Three strictly correlated electrons in a nanocrystal of 14 cubes

In continuous space, the density ρ is constant on unit cubes, listed with their lowest corners: A (1,2,0) 0.1, B (2,1,1) 0.15, C (1,2,1) 0.15, D (2,2,1) 0.1, E (1,3,1) 0.1, F (1,0,2) 0.45, G (2,0,2) 0.2, H (0,1,2) 0.25, J (1,1,2) 0.3, K (2,1,2) 0.2, L (0,2,2) 0.5, M (1,2,2) 0.2, P (2,2,2) 0.15, Q (2,1,3) 0.15. Pairs at distance d repel with w = 1/d. V is the least mean repulsion of any plan, a joint distribution of the 3 positions with density ρ.

Bounds on V are rounded outwards (lower ones down, upper ones up). Gaps come from the printed numbers.

With ∫rρ = (4.7, 5.25, 6.95) and ∫r²ρ = 38.10, the mean d² of a pair is at most (38.10 − 97.96/3) ≈ 5.45, which would need a fixed centre of mass. As w is falling and convex in d², V ≥ 1.285.

A plan on cell centres becomes a continuous one, with the same distances, when all particles slide together across their cells. This one gives V ≤ 1.538:
probability | cells | d² | repulsion, rounded
0.05 | AFM | 8, 4, 4 | 0.3536 + 0.5000 + 0.5000 = 1.3536
0.05 | AJQ | 5, 11, 2 | 0.4472 + 0.3015 + 0.7071 = 1.4558
0.025 | BFM | 3, 3, 4 | 0.5774 + 0.5774 + 0.5000 = 1.6548
0.125 | BJL | 2, 6, 2 | 0.7071 + 0.4082 + 0.7071 = 1.8224
0.05 | CHK | 3, 3, 4 | 0.5774 + 0.5774 + 0.5000 = 1.6548
0.05 | CHQ | 3, 6, 5 | 0.5774 + 0.4082 + 0.4472 = 1.4328
0.05 | CJQ | 2, 6, 2 | 0.7071 + 0.4082 + 0.7071 = 1.8224
0.1 | DFL | 6, 5, 5 | 0.4082 + 0.4472 + 0.4472 = 1.3026
0.075 | EGJ | 11, 5, 2 | 0.3015 + 0.4472 + 0.7071 = 1.4558
0.025 | EHK | 6, 6, 4 | 0.4082 + 0.4082 + 0.5000 = 1.3164
0.125 | FKL | 2, 5, 5 | 0.7071 + 0.4472 + 0.4472 = 1.6015
0.15 | FLP | 5, 5, 4 | 0.4472 + 0.4472 + 0.5000 = 1.3944
0.125 | GHM | 5, 5, 2 | 0.4472 + 0.4472 + 0.7071 = 1.6015

For a lower bound, take any plan and round each coordinate up or down at random, independently and without bias, to a mesh of spacing h. That adds a variance of h²/6 on average, so if w″ ≤ κ the repulsion rises by at most κh²/6 for each pair and axis, or 3κh²/2 in all. Lowering 1/d to (3c² − d²)/(2c³) for d < c makes κ = 2/c³. Whatever the plan, each cell's weight goes equally to its corners, giving node occupations m. So for any potential u on the nodes, the rounded plan costs at least the mesh bound, Σmu + min(repulsion − Σu), minimized over all their configurations. For h = 1 and c = 2.5, with an optimal u rounded:
y = 2, z = 0, x = 1, 2: m = 0.0125, 0.0125; u = 0.054, 0.054
y = 3, z = 0, x = 1, 2: m = 0.0125, 0.0125; u = 0, 0
y = 1, z = 1, x = 2, 3: m = 0.01875, 0.01875; u = 0.253, 0.126
y = 2, z = 1, x = 1, 2, 3: m = 0.03125, 0.0625, 0.03125; u = 0.271, 0.278, 0.157
y = 3, z = 1, x = 1, 2, 3: m = 0.04375, 0.05625, 0.0125; u = 0.177, 0.183, 0.076
y = 4, z = 1, x = 1, 2: m = 0.0125, 0.0125; u = 0.01, 0.013
y = 0, z = 2, x = 1, 2, 3: m = 0.05625, 0.08125, 0.025; u = 0.197, 0.213, 0.094
y = 1, z = 2, x = 0, 1, 2, 3: m = 0.03125, 0.125, 0.1625, 0.06875; u = 0.216, 0.39, 0.404, 0.25
y = 2, z = 2, x = 0, 1, 2, 3: m = 0.09375, 0.175, 0.15625, 0.075; u = 0.256, 0.425, 0.447, 0.277
y = 3, z = 2, x = 0, 1, 2, 3: m = 0.0625, 0.11875, 0.0875, 0.03125; u = 0.14, 0.289, 0.296, 0.165
y = 4, z = 2, x = 1, 2: m = 0.0125, 0.0125; u = 0.07, 0.068
y = 0, z = 3, x = 1, 2, 3: m = 0.05625, 0.08125, 0.025; u = 0.191, 0.195, 0.084
y = 1, z = 3, x = 0, 1, 2, 3: m = 0.03125, 0.125, 0.1625, 0.06875; u = 0.191, 0.361, 0.379, 0.234
y = 2, z = 3, x = 0, 1, 2, 3: m = 0.09375, 0.15625, 0.125, 0.0625; u = 0.233, 0.404, 0.421, 0.256
y = 3, z = 3, x = 0, 1, 2, 3: m = 0.0625, 0.0875, 0.04375, 0.01875; u = 0.127, 0.272, 0.276, 0.155
y = 1, z = 4, x = 2, 3: m = 0.01875, 0.01875; u = 0.2, 0.084
y = 2, z = 4, x = 2, 3: m = 0.01875, 0.01875; u = 0.227, 0.108
Rounded down, Σmu is 0.8617 and the minimum is 0.331, with particles at (2, 2, 2), (2, 2, 2) and (1, 0, 3).

Finer meshes, with upper bounds from sliding plans across cells of side h (the best of which stands for V in gap/V), give
h | nodes | c | mesh bound | 3κh²/2, rounded up | V ≥ | V ≤ | gap/V | time
1 | 50 | 2.5 | 1.192 | 0.192 | 1.000 | 1.538 | 38% | 0.04 s
1/2 | 231 | 2.2 | 1.300 | 0.071 | 1.229 | 1.406 | 13% | 1 s
None of these lower bounds beats the first one, from the moments.

Averages over the finest plan (uncertified):
one electron in | the others' centre | nearest neighbour
A, around (1.5, 2.5, 0.5) | (1.6, 1.4, 2.7) | 2.4
B, around (2.5, 1.5, 1.5) | (1.1, 1.9, 2.7) | 2.0
C, around (1.5, 2.5, 1.5) | (1.5, 1.4, 2.7) | 1.9
D, around (2.5, 2.5, 1.5) | (1.2, 1.5, 2.6) | 2.2
E, around (1.5, 3.5, 1.5) | (1.8, 1.3, 2.6) | 2.3
F, around (1.5, 0.5, 2.5) | (1.6, 2.3, 2.3) | 2.0
G, around (2.5, 0.5, 2.5) | (1.2, 2.2, 2.3) | 2.0
H, around (0.5, 1.5, 2.5) | (2.1, 1.8, 2.2) | 1.9
J, around (1.5, 1.5, 2.5) | (1.6, 2.0, 2.2) | 1.8
K, around (2.5, 1.5, 2.5) | (1.0, 2.0, 2.2) | 1.9
L, around (0.5, 2.5, 2.5) | (2.0, 1.4, 2.3) | 2.0
M, around (1.5, 2.5, 2.5) | (1.6, 1.2, 2.2) | 1.9
P, around (2.5, 2.5, 2.5) | (1.2, 1.3, 2.4) | 2.0
Q, around (2.5, 1.5, 3.5) | (1.3, 1.8, 2.0) | 2.0